Testing the harmonic approximation for a hindered plane rotor

(a) A plane rotor has H = −d²/dθ² + V with V = −(1/4) cos θ, on 2π-periodic functions and in units of its rotational constant. E₀ is its lowest energy. Let C be the estimate of E₀ from the harmonic approximation at the minimum of V. Prove or refute the claim E₀ ≥ C.
(b) As in (a), with V = −(1/2) cos θ.
(c) As in (a), with V = −2 cos θ.

Bounds are rounded outwards (lower ones down, upper ones up), and in the proof C is rounded towards E₀. Gaps and percentages come from the rounded numbers as printed.

(a) The ground state has no node, so work among states even in θ. With c = cos θ ∈ [−1, 1], V = −c/4.

V is least at θ = 0, where V ≈ −1/4 + (1/8)θ², a 1-dimensional oscillator. So C = −1/4 + √(1/8) = √2/4 − 1/4 > 0.1035.

Take ψ = 1 + c/4, so that ψ′ = −(1/4) sin θ. Averaging over the normalized measure, ⟨cⁿ⁺²⟩/⟨cⁿ⟩ = (n + 1)/(n + 2) and odd moments vanish, so ⟨c²⟩ = 1/2. Then
  norm = ⟨c²/16 + c/2 + 1⟩ = 1/32 + 1 = 33/32
  kinetic = ⟨−c²/16 + 1/16⟩ = −1/32 + 1/16 = 1/32
  potential = ⟨−c³/64 − c²/8 − c/4⟩ = −1/16
and E₀ ≤ (1/32 − 1/16)/(33/32) = −1/33 < −0.0303. That is less than C, so the claim is false.

A valid lower bound. For real W(θ), integrating ‖ψ′ + Wψ‖² by parts gives H = A†A + U, with A = d/dθ + W and U = V + W′ − W². As A†A ≥ 0, E₀ ≥ inf U, and a number lies under U if the difference can be written with no negative term. With W = (bc + a) sin θ, U = b²c⁴ + 2abc³ + (a² − b² + 2b)c² + (−2ab + a − 1/4)c − a² − b, and inf U is largest near a = 0.243 and b = −0.0264. For W = (6/25 − 3c/125) sin θ,
  W′ = −6c²/125 + 6c/25 + 3/125 and W² = −9c⁴/15625 + 36c³/3125 − 891c²/15625 − 36c/3125 + 36/625
  U = 9c⁴/15625 − 36c³/3125 + 141c²/15625 + 19c/12500 − 21/625
  U + 17/500 = (1 − c)[(36/15625)(c + 5/12)² + c²(27/3125 − 9c/15625)] ≥ 0
so E₀ ≥ −17/500 = −0.034.

So −0.0340 ≤ E₀ ≤ −0.0303, a gap of 1.7% of the zero-point energy (0.220). Numerically (uncertified) E₀ ≈ −0.03044. On the same scale the lower bound misses it by 1.6%, and the upper by 0.064%. C ≈ 0.10355 lies above the numerical E₀ by 61% of that scale.

(b) With c = cos θ ∈ [−1, 1], V = −c/2.

V is least at θ = 0, where V ≈ −1/2 + (1/4)θ², a 1-dimensional oscillator. So C = −1/2 + (1/2) = 0.

Take ψ = 1 + c/2, so that ψ′ = −(1/2) sin θ. Averaging over the normalized measure, ⟨cⁿ⁺²⟩/⟨cⁿ⟩ = (n + 1)/(n + 2) and odd moments vanish, so ⟨c²⟩ = 1/2. Then
  norm = ⟨c²/4 + c + 1⟩ = 1/8 + 1 = 9/8
  kinetic = ⟨−c²/4 + 1/4⟩ = −1/8 + 1/4 = 1/8
  potential = ⟨−c³/8 − c²/2 − c/2⟩ = −1/4
and E₀ ≤ (1/8 − 1/4)/(9/8) = −1/9 < −0.1111. That is less than C, so the claim is false.

A valid lower bound. With W = (bc + a) sin θ, U = b²c⁴ + 2abc³ + (a² − b² + 2b)c² + (−2ab + a − 1/2)c − a² − b, and inf U is largest near a = 0.444 and b = −0.0703. For W = (9/20 − 3c/40) sin θ,
  W′ = −3c²/20 + 9c/20 + 3/40 and W² = −9c⁴/1600 + 27c³/400 − 63c²/320 − 27c/400 + 81/400
  U = 9c⁴/1600 − 27c³/400 + 3c²/64 + 7c/400 − 51/400
  U + 13/100 = (c + 1/6)²[(1 − c)(51/800 − 9c/1600) + 7/3200] + (1/256)(c − 49/150)² + 161/640000 ≥ 0
so E₀ ≥ −13/100 = −0.13.

So −0.1300 ≤ E₀ ≤ −0.1111, a gap of 4.9% of the zero-point energy (0.386). Numerically (uncertified) E₀ ≈ −0.11378. On the same scale the lower bound misses it by 4.2%, and the upper by 0.69%. C = 0 lies above the numerical E₀ by 29% of that scale.

(c) With c = cos θ ∈ [−1, 1], V = −2c.

V is least at θ = 0, where V ≈ −2 + θ², a 1-dimensional oscillator. So C = −2 + 1 = −1.

Take ψ = 1 + 4c/3 + 2c²/3, so that ψ′ = (−4c/3 − 4/3) sin θ. Averaging over the normalized measure, ⟨cⁿ⁺²⟩/⟨cⁿ⟩ = (n + 1)/(n + 2) and odd moments vanish, so ⟨c²⟩ = 1/2 and ⟨c⁴⟩ = 3/8. Then
  norm = ⟨4c⁴/9 + 16c³/9 + 28c²/9 + 8c/3 + 1⟩ = 1/6 + 14/9 + 1 = 49/18
  kinetic = ⟨−16c⁴/9 − 32c³/9 + 32c/9 + 16/9⟩ = −2/3 + 16/9 = 10/9
  potential = ⟨−8c⁵/9 − 32c⁴/9 − 56c³/9 − 16c²/3 − 2c⟩ = −4/3 − 8/3 = −4
and E₀ ≤ (10/9 − 4)/(49/18) = −52/49 < −1.061. That is less than C, so the claim is false.

A valid lower bound. With W = (bc + a) sin θ, U = b²c⁴ + 2abc³ + (a² − b² + 2b)c² + (−2ab + a − 2)c − a² − b, and inf U is largest near a = 1.12 and b = −0.221. For W = (11/10 − c/5) sin θ,
  W′ = −2c²/5 + 11c/10 + 1/5 and W² = −c⁴/25 + 11c³/25 − 117c²/100 − 11c/25 + 121/100
  U = c⁴/25 − 11c³/25 + 77c²/100 − 23c/50 − 101/100
  U + 11/10 = (1 − c)(c − 1/2)²(9/25 − c/25) ≥ 0
so E₀ ≥ −11/10 = −1.1.

So −1.100 ≤ E₀ ≤ −1.061, a gap of 4.2% of the zero-point energy (0.930). Numerically (uncertified) E₀ ≈ −1.0701. On the same scale the lower bound misses it by 3.2%, and the upper by 0.98%. C = −1 lies above the numerical E₀ by 7.5% of that scale.